Sharing out the kinetic energy in He₂H₂⁵⁺ as a trapezoid

Nuclei 1,2 (charge 2) are at height z = 0, 0.6 from the z axis, at azimuths 0° and 180°; nuclei 3,4 (charge 1) are at height z = 0.96, 1.2 from the z axis, at azimuths 0° and 180°. They are held fixed. An electron in ℝ³, at distances r₁, …, r₄ from them, has H = −½Δ − 2/r₁ − 2/r₂ − 1/r₃ − 1/r₄ in atomic units. How well do fragments of fewer than 4 nuclei bound its ground energy E from below?

Bounds are rounded outwards (lower ones down, upper ones up). Gaps, and the percentages of them closed, come from the printed bounds.

The point group C₂v makes the sites within {1,2} and {3,4} equivalent. The distances are
site | to 1 | to 2 | to 3 | to 4
1 | 0 | 1.2 | 1.13 | 2.04
3 | 1.13 | 2.04 | 0 | 2.4

If H is an average of Hamiltonians with charges on fewer sites, E is at least the average of their ground energies, since H's ground state is a trial state for each of these fragments. If each fragment's weight is shared among its images under C₂v, it's enough to match the total charges 4 on {1,2} and 2 on {3,4}. Single atoms do best with charge 6 each and the weights 2/3 and 1/3, which gives E ≥ −18. For more sites, a search with linear programs picks weights, and charges in steps of 0.5. Pairs are certified in spheroidal coordinates, larger fragments by Birman–Schwinger.

With nearest-neighbour pairs:
−½Δ − 4/r₁ − 2/r₃ (sites 1.13 apart) ≥ −9.797, weight 1
Its images average to H, so E ≥ −9.797.

With all pairs:
−½Δ − 3/r₁ − 3/r₂ (sites 1.2 apart) ≥ −7.520, weight 1/3
−½Δ − 3/r₁ − 3/r₄ (sites 2.04 apart) ≥ −6.070, weight 2/3
The charges add up: (1/3)(6) + (2/3)(3) = 4 on {1,2}; (2/3)(3) = 2 on {3,4}. So E ≥ −(1/3)(7.520) − (2/3)(6.070) ≥ −6.554.

With triples:
−½Δ − 1.5/r₁ − 2/r₂ − 2/r₃ (sites 1.2, 1.13, 2.04 apart) ≥ −4.859, weight 1/2
−½Δ − 2/r₁ − 2.5/r₂ − 2/r₃ ≥ −6.290, weight 1/2
The charges add up: (1/2)(3.5) + (1/2)(4.5) = 4 on {1,2}; (1/2)(2) + (1/2)(2) = 2 on {3,4}. So E ≥ −(1/2)(4.859) − (1/2)(6.290) ≥ −5.575.

All 4 nuclei together, with 14 Sturmian shells each, give −5.424 ≤ E ≤ −5.412 in 2.0 s. Gaps are measured from −5.412.
fragments | site sets tried | lower | gap/(−E) | previous gap closed | added time
atoms | 2 | −18 | 233% | – | –
nearest-neighbour pairs | 1 | −9.797 | 81% | 65% | 0.1 s
all pairs | 4 | −6.554 | 21% | 74% | 0.1 s
triples | 2 | −5.575 | 3.0% | 86% | 6.1 s

By weight, the chosen pairs are 1.76 apart, against 1.66 over all 6 pairs. Searching again without one pair and its equivalents takes −6.554 to −8.983 for {1,2} and −6.945 for {1,4}. The pair bound lets each fragment choose its own state, with these uncertified moments:
state | ⟨−½Δ⟩ | ⟨1/r⟩ at 1,2 | ⟨1/r⟩ at 3,4
{1,2}, charges 3, 3 | 4.01 | 1.92 | –
{1,4}, charges 3, 3 | 4.15 | 1.70 | 1.70
all 4 | 2.1 | 1.54 | 0.704
On average they pay 4.10 of kinetic energy for 10.7 of attraction, where the real state pays 2.1 for 7.5.

The nuclei repel by at least 9.244, so the −9.797 from nearest-neighbour pairs, unlike the atoms' bound, puts this geometry above −2, the energy of He⁺ and 3 distant bare nuclei.